Strictly correlated electrons in As⁺ 1s² (2s,2p)⁸ (3s,3p)⁸ 3d¹⁰ (4s,4p)³ 4d¹

In the continuum and atomic units, As⁺ is given a spherical model density ρ by Slater's rules, with ζ rounded to two decimals. Each shell's radial distribution is ∝ r²ⁿ exp(−2ζr): 1s² has n = 1, ζ = 33 − 0.3 = 32.7; (2s,2p)⁸ has n = 2, ζ = (33 − 7·0.35 − 2·0.85)/2 → 14.43; (3s,3p)⁸ has n = 3, ζ = (33 − 7·0.35 − 8·0.85 − 2)/3 → 7.25; 3d¹⁰ has n = 3, ζ = (33 − 9·0.35 − 18)/3 → 3.95; (4s,4p)³ has n = 3.7, ζ = (33 − 2·0.35 − 18·0.85 − 10)/3.7 → 1.89; 4d¹ has n = 3.7, ζ = (33 − 31)/3.7 → 0.54. Pairs at distance d repel with w = 1/d. V is the least mean repulsion of any plan, a joint distribution of the 32 positions with density ρ.

Bounds on V and on integrals are rounded outwards (lower ones down, upper ones up), and percentages come from the printed numbers unless stated otherwise. The tangent's constant term is rounded down, and Lieb and Oxford's integral is replaced by an upper bound.

Per electron, the shells have
shell | ⟨1/r⟩ | ⟨r⟩ | ⟨r²⟩ | mean 1/d with itself and later shells
1s | 32.7 | 0.0459 | 0.00281 | 20.44, 7.064, 2.416, 1.317, 0.5108, 0.1459
2sp | 7.21 | 0.173 | 0.0360 | 5.242, 2.373, 1.314, 0.5108, 0.1459
3sp | 2.42 | 0.483 | 0.266 | 1.872, 1.241, 0.5103, 0.1459
3d | 1.32 | 0.886 | 0.897 | 1.020, 0.5034, 0.1459
4sp | 0.511 | 2.22 | 5.53 | 0.4066, 0.1455
4d | 0.146 | 7.78 | 67.7 | 0.1162
The Hartree energy is U = ½∬ρρ/d ≈ 2·20.44 + 16·7.064 + 16·2.416 + 20·1.317 + 6·0.5108 + 2·0.1459 + 32·5.242 + 64·2.373 + 80·1.314 + 24·0.5108 + 8·0.1459 + 32·1.872 + 80·1.241 + 24·0.5103 + 8·0.1459 + 50·1.020 + 30·0.5034 + 10·0.1459 + 4.5·0.4066 + 3·0.1455 + 0.5·0.1162 ≈ 902.9. The unrounded terms give 902.929, which is used below.

For a closed-form bound, project each position stereographically to a unit vector X in four dimensions, with r = 0.25 on the equator. Then 1/d = cc′/|X − X′| for c² = 0.5/(0.0625 + r²). By its tangent in |X − X′|² near 1.45², 1/|X − X′| is at least 0.7064 + 0.328 X·X′. The pair sums are squares of Σc and ΣcX less self-terms, and a mean square is at least the squared mean. With ∫ρc ≥ 45.04, ∫ρc² ≤ 84.82 and |∫ρcX| ≥ 0.98, this gives V ≥ ½[0.7064(45.04² − 84.82) + 0.328(0.98² − 84.82)] ≥ 672.

Lieb and Oxford's inequality gives V ≥ U − 1.68∫ρ^(4/3) ≥ U − 1.68·100.3 ≥ 734.

Upper bounds. The mean number N(r) within r is 1, 2, … at r = 0.0394, 0.0670, 0.0939, 0.117, 0.139, 0.160, 0.183, 0.208, 0.237, 0.271, 0.309, 0.350, 0.391, 0.431, 0.470, 0.510, 0.552, 0.594, 0.640, 0.688, 0.741, 0.799, 0.864, 0.937, 1.02, 1.13, 1.27, 1.50, 1.88, 2.47, 4.08. Cut ρ into 3200 thin shells of equal weight, deal them into 100 equally likely configurations, optimize each one's angles and rotate it at random. Placing electrons at N(r) = t, 1 + t, 2 + t, … for 0 < t < 1 gives V ≤ 765.22, the zigzag t, 2 − t, 2 + t, 4 − t, 4 + t, … gives 763.76, and annealing the deal gives 763.49 (26 s).

Lower bounds. Suppose w ≥ g = u(r) + u(r′) + Σ_{l≤L} K_l(r, r′) P_l(cos θ) at all radii and mutual angles θ, where each kernel K_l is positive semidefinite. Summed over all pairs and self-pairs, its term is a sum of squared multipole moments, which average at least those of ρ (zero for l > 0). So V ≥ 31∫ρu + ½∬ρρK₀ − ½Σ∫ρK_l(r, r). A semidefinite program finds g in 22 radial splines, and interval arithmetic checks it everywhere, lowering it slightly where needed. Gaps to the best plan are relative to U − V ≈ 139:
L | unknowns | V ≥ | gap | time | g at r = r′ = 0.51
0 | 253 | 594.25 | 122% | 8 s | 0.98
1 | 506 | 731.15 | 23% | 13 s | 1.38 + 0.61 cos θ
2 | 759 | 753.69 | 7.1% | 15 s | 1.51 + 0.81 cos θ + 0.28 P₂
3 | 1012 | 761.38 | 1.5% | 18 s | 1.59 + 0.96 cos θ + 0.45 P₂ + 0.16 P₃
4 | 1265 | 762.57 | 0.66% | 24 s | 1.63 + 1.02 cos θ + 0.55 P₂ + 0.23 P₃ + 0.06 P₄
6 | 1771 | 762.69 | 0.58% | 38 s | 1.64 + 1.05 cos θ + 0.59 P₂ + 0.27 P₃ + 0.09 P₄ + 0.02 P₅
8 | 2277 | 762.72 | 0.55% | 56 s | 1.64 + 1.05 cos θ + 0.58 P₂ + 0.27 P₃ + 0.09 P₄ + 0.02 P₅
Terms of g under 0.005 in size are left out.

So 762.72 ≤ V ≤ 763.49, and rounding outwards, −140.21 ≤ V − U ≤ −139.43. What follows is uncertified. In the best plan, multipole fluctuations account for 2% of the unrounded gap (l = 1), 4% (l = 2), 4% (l = 3), 3% (l = 4), 3% (l = 5) and 3% (l = 7). The rest is any other l, w − g on the plan's pairs, and discretization. The point-charge-plus-continuum model of V − U, −1.451∫ρ^(4/3) + 0.005317∫|∇ρ|²/ρ^(4/3) ≈ −145.22 + 5.71 = −139.51, lies inside that bracket.

The bound's derivative approximates the Kantorovich potential v = δV/δρ; a trap −v would balance the repulsion. The last three columns are averages over the best plan, for an electron at r and for the count within r:
r | N(r) | ρ | v − v(9.9) | r² × outward force | distance to nearest neighbour | count's variance
0.017 | 0.21 | 7417 | 112 | 0.05 | 0.083 | 0.2
0.029 | 0.60 | 3534 | 109 | 0.20 | 0.075 | 0.2
0.12 | 4.13 | 253 | 84.9 | 3.26 | 0.12 | 0.4
0.19 | 7.31 | 90 | 71.5 | 5.91 | 0.17 | 0.4
0.3 | 10.77 | 22 | 57.2 | 9.31 | 0.24 | 0.5
0.44 | 14.23 | 10 | 45.6 | 12.90 | 0.34 | 0.4
0.58 | 17.67 | 5.5 | 37.7 | 16.01 | 0.43 | 1.2
0.75 | 21.16 | 2.5 | 30.9 | 19.01 | 0.54 | 1.0
0.98 | 24.51 | 0.96 | 24.5 | 22.12 | 0.66 | 1.4
1.5 | 28.01 | 0.12 | 16.1 | 25.80 | 1.0 | 0.4
6.8 | 31.40 | 0.00027 | 1.39 | 30.30 | 5.8 | 0.2
9.9 | 31.80 | 7.2×10⁻⁵ | 0 | 30.76 | 8.8 | 0.2

How closely the rounded series for g follow w at r = r′ = 0.51 (rounded and not yet lowered, they can slightly exceed it):
θ | w | L = 1 | L = 2 | L = 4 | L = 8
15° | 7.51 | 1.97 | 2.54 | 3.34 | 3.47
30° | 3.79 | 1.91 | 2.39 | 2.93 | 3.00
45° | 2.56 | 1.81 | 2.15 | 2.42 | 2.44
60° | 1.96 | 1.69 | 1.88 | 1.95 | 1.95
75° | 1.61 | 1.54 | 1.61 | 1.60 | 1.61
90° | 1.39 | 1.38 | 1.37 | 1.38 | 1.38
105° | 1.24 | 1.22 | 1.19 | 1.23 | 1.24
120° | 1.13 | 1.08 | 1.07 | 1.13 | 1.13
150° | 1.01 | 0.85 | 0.98 | 1.02 | 1.01
180° | 0.98 | 0.77 | 0.98 | 0.99 | 0.97

Each program's dual is a relaxed pair distribution. In any plan 32 + 2⟨Σ_{i<j} P_l(cos θ)⟩ is a mean square, but these distributions need to keep it nonnegative only for l ≤ L:
l | L = 1 | L = 2 | L = 4 | L = 8 | plan
1 | 0.6 | 0.3 | 0.5 | 0.5 | 0.6
2 | −439 | 2.5 | 1.2 | 1.0 | 2.5
3 | 73 | −417 | 2.9 | 3 | 3
4 | 373 | 323 | 8 | 10 | 12
5 | −16 | 4 | −72 | 31 | 22
6 | −227 | 303 | 190 | 143 | 105